Proving the ground-state spin of a seven-site cluster with 10 bonds as the repulsion varies

The seven sites have one orbital each, and the 10 bonds are 1–2–3–4–5–6, 1–4, 1–5, 1–7, 2–7 and 3–7. The Hamiltonian is H = −t Σ hᵢⱼ + U Σ nᵢ↑nᵢ↓, where hᵢⱼ = Σσ (c†ᵢσ cⱼσ + h.c.) hops along a bond. Here t = 1, so energies are in units of t.

E(S) is the finite model's lowest energy with eight electrons and total spin S. Which spin is lowest at each point of 2 ≤ U ≤ 8?

Lower bounds are rounded down, intervals where the spin is proved are rounded inwards, and those that contain a crossing outwards. Percentages come from the printed intervals.

The one-electron levels are −3.116, −1.433, −0.197, 0, 1, 1.566 and 2.179, so eight free electrons close a shell below a gap of 1.000. Values on a grid prove nothing in between, but each E is a minimum of functions linear in U, and so is concave. It therefore lies above the chord through any two lower bounds, between their points, and below the straight line ⟨H(U)⟩ of any one trial state, whose slope is that state's number of doubly occupied sites. The lower bounds below come from verified Cholesky factorizations (the numbers of multiplets are 490 for S = 0 and 588 for S = 1; 1.4 s in all), and the lines from the lowest state at each point, rounded upwards.

U | E(0) ≥ | line above E(0) | E(1) ≥ | line above E(1) | other spins ≥
2 | −5.0514 | −9.0452 + 1.997U | −4.6439 | −8.1073 + 1.7318U | −3.4311
3.5 | −2.3019 | −8.1733 + 1.6776U | −2.2278 | −7.4864 + 1.5026U | −1.2415
4 | −1.5019 | −7.3111 + 1.4524U | −1.4918 | −7.2629 + 1.4429U | −0.5655
4.5 | −0.7887 | −7.0961 + 1.4017U | −0.7837 | −7.0417 + 1.3907U | 0.0868
4.8 | −0.3724 | −6.969 + 1.3744U | −0.3707 | −6.9118 + 1.3628U | 0.4677
5 | −0.0992 | −6.8855 + 1.3573U | −0.0999 | −6.8268 + 1.3454U | 0.7177
5.5 | 0.5695 | −6.682 + 1.3185U | 0.5627 | −6.6209 + 1.3062U | 1.3295
6 | 1.2201 | −6.4874 + 1.2847U | 1.2071 | −6.4254 + 1.2721U | 1.9243
7 | 2.4757 | −6.1283 + 1.2292U | 2.4503 | −6.0684 + 1.217U | 3.0723
8 | 3.6827 | −5.8104 + 1.1867U | 3.6454 | −5.7562 + 1.1753U | 4.1814

The lines above E(0) from U = 2 and 3.5 meet at U ≈ 2.7298, at a height of −3.5938. The nearest rival chord, under E(1), is at −3.4684 there and clears both ends too, so S = 0 on that whole interval. Between U = 4.8 and 5, the chord under E(1) minus the line −6.969 + 1.3744U above E(0) goes from 0.00118 to −0.0029, which gives S = 0 from 4.8 up to 4.85. Between U = 5.5 and 5, the chord under E(0) minus the line −6.6209 + 1.3062U above E(1) goes from 0.0063 to −0.0093, which gives S = 1 from 5.5 down to 5.30. The points were chosen one at a time, each near the middle of a long stretch that was still open. Using every interval's chords and the lines from its two ends, they decide this much:

point added | proved | share of the range left open
2 and 8 | S = 0 on (2, 2.66); S = 1 on (7.87, 8) | 87%
4 | S = 0 on (2, 2.96) and (3.93, 4.05); S = 1 on (7.7, 8) | 77%
6 | S = 0 on (2, 2.96) and (3.93, 4.09); S = 1 on (5.86, 6.31) and (7.35, 8) | 63%
5 | S = 0 on (2, 2.96) and (3.93, 4.16); S = 1 on (4.99, 5.02), (5.73, 6.31) and (7.35, 8) | 59%
7 | S = 0 on (2, 2.96) and (3.93, 4.16); S = 1 on (4.99, 5.02) and (5.73, 8) | 42%
3.5 | S = 0 on (2, 4.16); S = 1 on (4.99, 5.02) and (5.73, 8) | 26%
4.5 | S = 0 on (2, 4.63); S = 1 on (4.99, 5.02) and (5.73, 8) | 18%
5.5 | S = 0 on (2, 4.63); S = 1 on (4.99, 5.07) and (5.3, 8) | 9.8%
4.8 | S = 0 on (2, 4.85); S = 1 on (4.98, 5.07) and (5.3, 8) | 6.0%

The singlet and the triplet cross somewhere in 4.85 ≤ U ≤ 4.98. At U = 5 their lines' slopes are 1.3573 and 1.3454, so raising U favours the triplet.